Random isotopes in a harmonic breathing pyrochlore lattice: the zero-point energy

Atoms of mass 1 on the infinite breathing pyrochlore lattice (up and down tetrahedra share corners) have one displacement x each. A site has 3 up bonds and 3 down bonds. A bond costs ½K(x_i − x_j)², with K = 1 (up) and 2 (down), and each site has a tether x². Independently, with probability 2/3, each atom has its mass multiplied by 9.
Bound the quantum ground-state energy per atom, e, with ħ = 1.

Bounds and ranges, including those in percent, are rounded outwards (lower ends down, upper ends up). Gaps and other percentages come from the printed bounds.

Let ξ = 1 or 1/9 be the factor on an atom's inverse mass, so that ξ_k = ⟨ξᵏ⟩ = 11/27, 83/243, 731/2187, 6563/19683, 59051/177147. With D the force-constant matrix in mass-weighted coordinates, e = ½ tr √D per atom. This is 1.62437 to 1.62438 if every ξ = 1, and 0.54145 to 0.54146 if every ξ = 1/9. It is jointly concave in the ξ's and, as a trace norm, jointly convex in their square roots. By Jensen's inequality, the uniform crystal with ξ = 11/27 gives e ≤ 1.037, and that with ξ = 25/81 = ⟨√ξ⟩² gives e ≥ 0.902. The latter is also the energy of two pure domains, up to rounding.

At most μ₀ = 1 mode per atom can have ω > 0. The moments μ_k = tr Dᵏ per atom are sums over closed walks on the atoms. Staying has the weight 11/m, and stepping along a bond −K/m. Using one atom j times brings a factor ξ_j:
μ₁ = 11ξ₁ = 121/27
μ₂ = 121ξ₂ + 15ξ₁² = 10648/243
μ₃ = 1331ξ₃ + 495ξ₁ξ₂ − 54ξ₁³ = 1115620/2187
μ₄ = 14641ξ₄ + 7260ξ₁ξ₃ + 3681ξ₂² − 2028ξ₁²ξ₂ + 102ξ₁⁴ ≈ 6187.735
μ₅ = 161051ξ₅ + 99825ξ₁ξ₄ + 102630ξ₂ξ₃ − 23100ξ₁²ξ₃ − 24090ξ₁ξ₂² + 3540ξ₁³ξ₂ ≈ 76618.25

Now 2e sums ω over the modes, and μ_k sums ω²ᵏ. By Hölder's inequality, e ≤ ½√(μ₀μ₁) ≤ 1.0585 and e ≥ ½√(μ₁³/μ₂) ≥ 0.7165. Polynomials that are nonnegative for ω ≥ 0 and have no odd power beyond ω, summed over the modes, do better:
(ω − 1)²(ω − 3.5)²(ω² + 9ω + 23.75) = ω⁶ − 30ω⁴ + 375.9375ω² − 637.875ω + 290.9375 ≥ 0, so 1275.75e ≤ 290.9375μ₀ + 375.9375μ₁ − 30μ₂ + μ₃, or e ≤ 0.9181.
ω(ω − 1.5)²(ω − 3.5)²(484ω³ + 4840ω² + 16741ω + 21000) = 484ω⁸ − 14477ω⁶ + 143545.75ω⁴ − 641076.1875ω² + 578812.5ω ≥ 0, so 1157625e ≥ 641076.1875μ₁ − 143545.75μ₂ + 14477μ₃ − 484μ₄, or e ≥ 0.8405.

Such polynomials with n double roots need the moments up to μ_2n, and the best roots are Gauss nodes. The moments are exact, from an expansion in the fluctuations of ξ with the listed number of terms.
n | μ_2n/μ_(2n−1) | terms | e ≥ | e ≤ | gap/upper bound | seconds from n − 1 to n
2 | 12.1 | 594 | 0.841 | 0.916 | 8.2% | 0.006
3 | 12.6 | 4966 | 0.8920 | 0.9085 | 1.8% | 0.01
4 | 12.8 | 38758 | 0.8976 | 0.9068 | 1.0% | 0.1
5 | 13.0 | 297048 | 0.9009 | 0.9056 | 0.52% | 0.8
6 | 13.2 | 2243516 | 0.90400 | 0.90532 | 0.15% | 8
In all, 0.90400 ≤ e ≤ 0.90532.

The random mixture lies 0.1% to 0.4% above two pure domains, so zero-point motion strictly favours demixing. At other probabilities, with n = 5 or the domains for the lower bound:
probability | μ₁ | μ₂ | e ≥ | e ≤ | excess over domains
0.1 | 451/45 | 49208/405 | 1.51652 | 1.51737 | 0.02% to 0.09%
0.25 | 77/9 | 8116/81 | 1.35465 | 1.35635 | 0.07% to 0.21%
0.5 | 55/9 | 5336/81 | 1.0829 (domains) | 1.0866 | at most 0.35%
0.75 | 11/3 | 892/27 | 0.81218 (domains) | 0.81475 | at most 0.32%
0.9 | 2.2 | 632/45 | 0.64974 (domains) | 0.65101 | at most 0.20%